Bose–Bose mixture on the zigzag chain at filling 1/2 + 1/4

Each site of the infinite zigzag chain (short bonds join i to i + 1, and long bonds i to i + 2) holds any number of bosons a and b, with n = n_a + n_b. A site has 2 short bonds and 2 long bonds.
H = −Σ_short K_ij − ½ Σ_long K_ij + Σ u_i, with K_ij = a_i†a_j + ½b_i†b_j + h.c. and u = (3/2)n_a(n_a − 1) + (3/2)n_b(n_b − 1) + (3/2)n_a n_b.
Bound e, the lowest energy per site at mean density ⟨n_a⟩ = 1/2 and ⟨n_b⟩ = 1/4.

Bounds and percentage ranges are rounded outwards (lower ends down, upper ends up), and the tail's coefficients down. Gaps and other percentages come from the printed numbers.

Anderson's bound writes H as a sum of overlapping cluster Hamiltonians h, each at least its lowest level. A chemical potential handles the density: replacing u by v = u + 1.68n_a + 0.81n_b shifts e by 1.0425. Each h conserves N = Σ n, so small N can be diagonalized (levels at or near the minimum are rounded down, to certified floors). For the tail of large N, h is bounded by a sum of one-site floors, since K_ij ≤ κ_i + κ_j with κ = n_a + ½n_b, and minimizing over the composition gives u ≥ (9/8)n² − (3/2)n. Of the coefficients of n_a and n_b, the lower is used for n.
A short bond has h = −K₁₂ + (1/3)(v₁ + v₂). On |a, b⟩, |ab, 0⟩ (symmetrized) it is [0.83, −3/2; −3/2, 1.33]. For N = 0…4 the lowest levels, with their (N_a, N_b), are 0, −0.44 (1, 0), −0.4416 (2, 0), −0.198 (2, 1), 0.454 (2, 2). For whole n the floor is 0.375n² − 0.94n ≥ n − 2.445 on each end, so h ≥ N − 4.89, which is at least 0.11 from N = 5 on.
A long bond has 1/2 times the h of a short bond.
So e ≥ −1.0425 − 0.4416 − 0.2208 ≥ −1.705.

For the star of bonds around a site, let h be 0.57u + 0.85n_a + 0.29n_b at the centre, plus the mean of 0.29u + 0.63n_a + 0.22n_b − K over its 2 short neighbours, plus the mean of 0.14u + 0.3n_a + 0.09n_b − 0.5K over its 2 long neighbours. For N = 0…7 the lowest levels, with their (N_a, N_b), are 0, −0.28 (1, 0), −0.416 (2, 0), −0.485 (2, 1), −0.4867 (3, 1), −0.452 (3, 2), −0.364 (3, 3), −0.222 (4, 3), and none is below −0.038 from there to N = 12. For whole n the floor is 0.64125n² − 1.505n ≥ 0.3n − 1.16375 on the centre, 0.16312n² − 0.4025n ≥ 0.3n − 0.75252 on each of 2 tips and 0.07875n² − 0.205n ≥ 0.3n − 0.80625 on each of 2 tips, so h ≥ 0.3N − 4.28129, which is at least −0.3813 from N = 13 on. The stars add up to H with u replaced by u + 1.78n_a + 0.6n_b, so e ≥ −1.04 − 0.4867 ≥ −1.527.

Trial states bound e from above. The best Gutzwiller product of one-site states that was found has probabilities P(0), P(1), … ≈ 0.398, 0.466, 0.123, 0.012, 0.001, <0.001, … with |⟨a⟩| = 0.69 and |⟨b⟩| = 0.48. From its unrounded amplitudes, on-site energy 0.355 and hopping −1.7586 give e ≤ −1.403. Products of clusters of 2 sites, holding 1/2 of the short bonds, give −1.413. Matrix-product states of bond dimension 2, 4 and 8 give −1.449, −1.460 and −1.464.

In the table, a cluster's bonds first have equal weights within a class, each with its share of its ends. Then each u, n_a, n_b and bond gets its own weight. The chemical potential is optimized for every entry. Sectors up to the listed N are certified one by one, on symmetric states, which hold the lowest level by Perron–Frobenius. Gaps from the reweighted bounds to −1.464 are relative to T = 1.77, the size of the hopping energy in the matrix-product state.
clusters | sites | N ≤ | states in the largest sector | e ≥ (equal) | e ≥ (reweighted) | gap | seconds
bonds | 2, 2 | 18 | 50 | −1.704 | −1.704 | 14% | 1
pairs of adjacent bonds of one class | 3, 3 | 8 | 117 | −1.600 | −1.598 | 7.6% | 1
triangles | 3 | 8 | 117 | −1.595 | −1.595 | 7.4% | 0.5
two triangles on one bond | 4 | 10 | 1568 | −1.572 | −1.570 | 6.0% | 3
stars | 5 | 13 | 19100 | −1.528 | −1.527 | 3.6% | 26

Once averaged over the lattice's symmetries, a state has the same ⟨n⟩, ⟨u⟩ and ⟨K⟩ throughout each class, and reweighting exploits that. The optimum of the equally weighted stars has these uncertified averages:
part | averages | its best share of the class's u or K
α: 1 site of degree 4 | ⟨n⟩ = 0.76, ⟨u⟩ = 0.295 | 0.57
β: 2 sites of degree 1 | ⟨n⟩ = 0.75, ⟨u⟩ = 0.263 | 0.29
γ: 2 sites of degree 1 | ⟨n⟩ = 0.71, ⟨u⟩ = 0.234 | 0.14
2 short bonds α–β | ⟨K⟩ = 1.22 | 1.00
2 long bonds α–γ | ⟨K⟩ = 1.17 | 1.00
After reweighting, ⟨u⟩ = 0.275 on sites, ⟨K⟩ = 1.21 on short bonds and ⟨K⟩ = 1.18 on long bonds. Leaving the weights of n or of u unoptimized gives −1.527 or −1.528. With all weights free, also making equivalent sites agree on every P(n) up to n = 4 adds nothing visible. At the reweighted optimum (−1.527) the 5-site cluster has N = 3 and 4 with weights 0.25 and 0.75, and P(n) ≈ 0.379, 0.498, 0.117, 0.006, <0.001, … on a site of degree 4, against 0.386, 0.487, 0.119, 0.008, <0.001, … in the matrix-product state. Thus −1.527 ≤ e ≤ −1.464, and the Gutzwiller bound is too high by 3.4% to 7.1% of T.

With the hopping scaled by s, using reweighted two triangles on one bond:
s | e ≥ | Gutzwiller e ≤
1/4 | −0.278 | −0.200
1/2 | −0.681 | −0.557
3/4 | −1.119 | −0.970
5/4 | −2.027 | −1.847
3/2 | −2.488 | −2.297
2 | −3.414 | −3.209
As e is concave in s, the true hopping energy at s = 1 is at least (−3.414 + 1.464)/1 = −1.95 and at most (−1.464 + 0.278)/0.75 < −1.581.